The one-dimensional soft-Coulomb model of [He–He–H]²⁺

Three electrons on a continuous line repel by w(r) = 1/√(r² + 0.5625), in atomic units. Fixed nuclei of charges 2, 2 and 1 at x = −4, 0 and 4 attract each with v(x) = −2/√((x + 4)² + 0.5625) − 2/√(x² + 0.5625) − 1/√((x − 4)² + 0.5625). E is the lowest doublet, and E′ the lowest quartet. Nuclear repulsion is not included.

Bounds, including those on v, orbital energies and Onsager's cost, are rounded outwards (lower ones down, upper ones up). Gaps and the percentage recovered come from the printed numbers.

Cutting the line at ±11 with Neumann conditions can only lower E, and v ≥ −0.533 outside. With one, two or three electrons out there, their repulsion dropped and the rest bounded as below, the energy is at least −4.940 − 0.533 = −5.473, −2.672 − 2 × 0.533 = −3.738 or −3 × 0.533 = −1.599. So a lower bound for |x| < 11 holds on the whole line, up to −5.473.

At the nuclei, v(−4) = −8/3 − 2/√16.5625 − 1/√64.5625 = −3.283, v(0) = −2/√16.5625 − 8/3 − 1/√16.5625 = −3.404 and v(4) = −2/√64.5625 − 2/√16.5625 − 4/3 = −2.074. Inside the cuts, orbitals 1 to 6 have energies of at least −2.672, −2.538, −1.803, −1.633, −1.384, −1.074. Dropping w gives E ≥ −2 × 2.672 − 2.538 = −7.882.

Onsager: w is positive definite, so the three electrons with countercharges 1.1, 1.2 and 0.2 at −4, 0 and 4 have energy ≥ 0, self-terms included. In place of their repulsion, v becomes −0.9/√((x + 4)² + 0.5625) − 0.8/√(x² + 0.5625) − 0.8/√((x − 4)² + 0.5625), at a cost of ½(3 + 1.1² + 1.2² + 0.2²)w(0) + 1.56w(4) + 0.22w(8) ≤ 4.205. The new levels inside the cuts give E ≥ −2 × 1.134 − 1.039 − 4.205 = −7.512, recovering 25% of w's effect (about 1.46).

A preliminary trial state gives E ≤ −6.41. Bazley's inequality w ≥ P[P(w + c)⁻¹P]⁻¹P − c holds for any projection P and shift c > 0. If P keeps the orbital products with energy under the cutoff −6.41 + 3c, all others stay at or above −6.41, and a finite matrix gives the bound. Projected singly, the pairs in the orbitals (1,1,2), even or odd under exchange, would trade means for harmonic means:
pair | number | ⟨w⟩ | 1/⟨1/(w + 0.1)⟩ − 0.1
(1,1) even | 1 | 0.890 | 0.733
(1,2) odd | 1.5 | 0.355 − 0.073 ≈ 0.282 | 0.264
(1,2) even | 0.5 | 0.355 + 0.073 ≈ 0.428 | 0.320
First order is about −7.882 + 0.890 + 1.5 × 0.282 + 0.5 × 0.428 ≈ −6.355. The cutoff −6.11 keeps 21 doublets and gives −6.457. The best trial state's main configurations in the first eight orbitals have these uncertified weights.
orbitals | energy | in that matrix's lowest state | in the best trial state
(1,1,2) | −2 × 2.672 − 2.538 = −7.882 | 0.9433 | 0.9201
(1,2,4) | −2.672 − 2.538 − 1.633 = −6.843 | 0.0180 | 0.0280
(1,2,3) | −2.672 − 2.538 − 1.803 = −7.013 | 0.0178 | 0.0195
(1,1,4) | −2 × 2.672 − 1.633 = −6.977 | 0.0075 | 0.0086
(1,2,6) | −2.672 − 2.538 − 1.074 = −6.284 | 0.0027 | 0.0045
(2,3,3) | −2.538 − 2 × 1.803 = −6.144 | 0.0021 | 0.0038
(1,1,3) | −2 × 2.672 − 1.803 = −7.147 | 0.0039 | 0.0037
all others | – | 0.0047 | 0.0118

Rayleigh–Ritz with walls at ±11 gives upper bounds, and gaps are relative to w's effect, 1.46.
c | cutoff | Neumann states | lower | upper | gap | time
0.1 | −6.11 | 21 | −6.457 | −6.409 | 3.3% | 40 ms
0.3 | −5.51 | 55 | −6.440 | −6.417 | 1.6% | 40 ms
0.7 | −4.31 | 175 | −6.4296 | −6.4219 | 0.53% | 50 ms
1.5 | −1.91 | 873 | −6.4254 | −6.4236 | 0.12% | 0.37 s
With fewer states, Neumann cuts at ±5 give −6.618 inside but only −7.214 outside, and walls there give −6.192. Neumann cuts at ±7 give −6.429 inside and −5.963 outside, and walls there give −6.421. Altogether −6.4254 ≤ E ≤ −6.4236.

The same method encloses the other state.
state | bound without w (inside the cuts) | main orbitals and weight | lower | upper | minus E
lowest quartet | −7.013 | (1,2,4), 61% | −6.170930 | −6.170894 | [0.252670, 0.254506]

Moving the three nuclei gives:
spacings | nuclear repulsion | that plus E | E′ − E
3, 3 | 6w(3) + 2w(6) = 2.2710 | [−4.7319, −4.7304] | [0.34349, 0.34517]
3.5, 3.5 | 6w(3.5) + 2w(7) = 1.9603 | [−4.7145, −4.7108] | [0.28460, 0.28848]
4, 4 | 6w(4) + 2w(8) = 1.72322 | [−4.7022, −4.7003] | [0.252670, 0.254506]
4.5, 4.5 | 6w(4.5) + 2w(9) = 1.5366 | [−4.6995, −4.6953] | [0.23202, 0.23626]
5.5, 5.5 | 6w(5.5) + 2w(11) = 1.2623 | [−4.7016, −4.6970] | [0.20858, 0.21321]